An electron in a layer with an electric field, a magnetic field and a Robin wall: Temple and Lehmann bounds

In effective atomic units, H = −½ d²/dz² + 5z + 8z² acts in the 1D continuum region 0 < z < 1, with ψ = 0 at z = 0 and ∂ψ/∂z = −ψ at z = 1. The electric force is 5, towards the left wall. A magnetic field B = 4 lies in the plane of the walls, and the momentum along them centres its parabola at z = 0. Enclose E, the second level.

Bounds, including intermediate ones, are rounded outwards (lower ones down, upper ones up). Gaps and percentages come from the printed numbers.

If E < ρ ≤ E₃, the third level, then (H − E)(H − ρ) ≥ 0. That gives Temple's E ≥ ⟨H⟩ − variance/(ρ − ⟨H⟩) whenever ⟨H⟩ < ρ. Since 5z + 8z² ≥ 0, and the third level without it is at least 31.82, E₃ ≥ 31.82. Rounding down, take ρ = 31.

Put z = x and write ψ = f(x). On 0 < x < 1,
  Hf = [−f″ + (10x + 16x²)f]/2.
The measure is dx, and f needs f(0) = 0 and f′(1) = −f(1). The first four basis functions are
  f₁ = 3x − 2x²,  Hf₁ = 2 + 15x² + 14x³ − 16x⁴
  f₂ = 4x² − 3x³,  Hf₂ = −4 + 9x + 20x³ + 17x⁴ − 24x⁵
  f₃ = 5x³ − 4x⁴,  Hf₃ = −15x + 24x² + 25x⁴ + 20x⁵ − 32x⁶
  f₄ = 6x⁴ − 5x⁵,  Hf₄ = −36x² + 50x³ + 30x⁵ + 23x⁶ − 40x⁷
i, j | ⟨fᵢ, fⱼ⟩ | ⟨fᵢ, Hfⱼ⟩ | ⟨Hfᵢ, Hfⱼ⟩
1, 1 | 4/5 | 1011/140 | 22703/315
1, 2 | 3/5 | 41/7 | 41311/630
2, 2 | 17/35 | 1503/280 | 247528/3465
1, 3 | 10/21 | 1556/315 | 23607/385
2, 3 | 17/42 | 12151/2520 | 32089/462
3, 3 | 22/63 | 2801/616 | 3274939/45045
1, 4 | 11/28 | 10763/2520 | 264619/4620
2, 4 | 29/84 | 30049/6930 | 1606211/24024
3, 4 | 11/36 | 653/154 | 26548397/360360
4, 4 | 3/11 | 146863/36036 | 391256/5005

The 2×2 secular equation 1120ε² − 30312ε + 174733 = 0 has roots 8.3257 and 18.739 (rounded up), so E ≤ 18.739. Lehmann's vector, which maximizes the Temple bound, is near
  f = 2f₁ − 3f₂ = 6x − 16x² + 9x³,
  Hf = 16 − 27x + 30x² − 32x³ − 83x⁴ + 72x⁵,
with ⟨H⟩ = 1935/104 ≈ 18.61 and variance 42.45. Subtracting 42.45/12.39 ≈ 3.43 gives E ≥ 15.18.
The 3×3 secular equation ε³ − 67.47386ε² + 1247.873ε − 6270.955 ≈ 0 has roots 8.2706, 18.738 and 40.466 (rounded up), so E ≤ 18.738. Lehmann's vector is near
  f = f₁ − 2f₃ = 3x − 2x² − 10x³ + 8x⁴,
  Hf = 2 + 30x − 33x² + 14x³ − 66x⁴ − 40x⁵ + 64x⁶,
with ⟨H⟩ = 78323/4048 ≈ 19.349 and variance 28.35. Subtracting 28.35/11.65 ≈ 2.433 gives E ≥ 16.91.
The 4×4 secular equation ε⁴ − 144.9690ε³ + 6405.480ε² − 100521.3ε + 470223.5 ≈ 0 has roots 8.2557, 18.338, 39.262 and 79.116 (rounded up), so E ≤ 18.338. Lehmann's vector is near
  f = 8f₁ + 5f₂ − 38f₃ + 20f₄ = 24x + 4x² − 205x³ + 272x⁴ − 100x⁵,
  Hf = −4 + 615x − 1512x² + 1212x³ − 993x⁴ − 280x⁵ + 1676x⁶ − 800x⁷,
with ⟨H⟩ ≈ 18.354438 and variance 0.905988. Subtracting 0.905988/12.6456 ≈ 0.071645 gives E ≥ 18.2827.

More polynomials close the gap, which is given relative to Δ = E₃ − E ≈ 19.1:
functions | Ritz upper | Temple with Ritz's vector | Lehmann lower | gap/Δ | seconds
2 | 18.8 | 15.0 | 15.1 | 0.19 | 0.002
3 | 18.8 | 15.2 | 16.9 | 0.099 | 0.003
4 | 18.338 | 18.257 | 18.283 | 0.0029 | 0.004
5 | 18.332 | 18.236 | 18.291 | 0.0021 | 0.006
7 | 18.32807 | 18.32762 | 18.32789 | 9.4e-6 | 0.009
9 | 18.32805524 | 18.32805485 | 18.32805511 | 6.8e-9 | 0.01

The lower bound that each floor gives, with four functions (the last is min Hψ/ψ for a polynomial with two nodes):
floor | ρ | Lehmann
potential's minimum | 31.82 | 18.2885
local energy | 37.3 | 18.3125
At ρ = 31, raising the lower bound from 18.283 to 18.32805511 closes 82% of the 4-function gap.

Local-energy bounds on the same level as the outer wall moves:
outer wall's z | lower | upper
0.7 | 27.470 | 27.471
0.9 | 19.959 | 19.960
1 | 18.328 | 18.329
1.3 | 17.386 | 17.387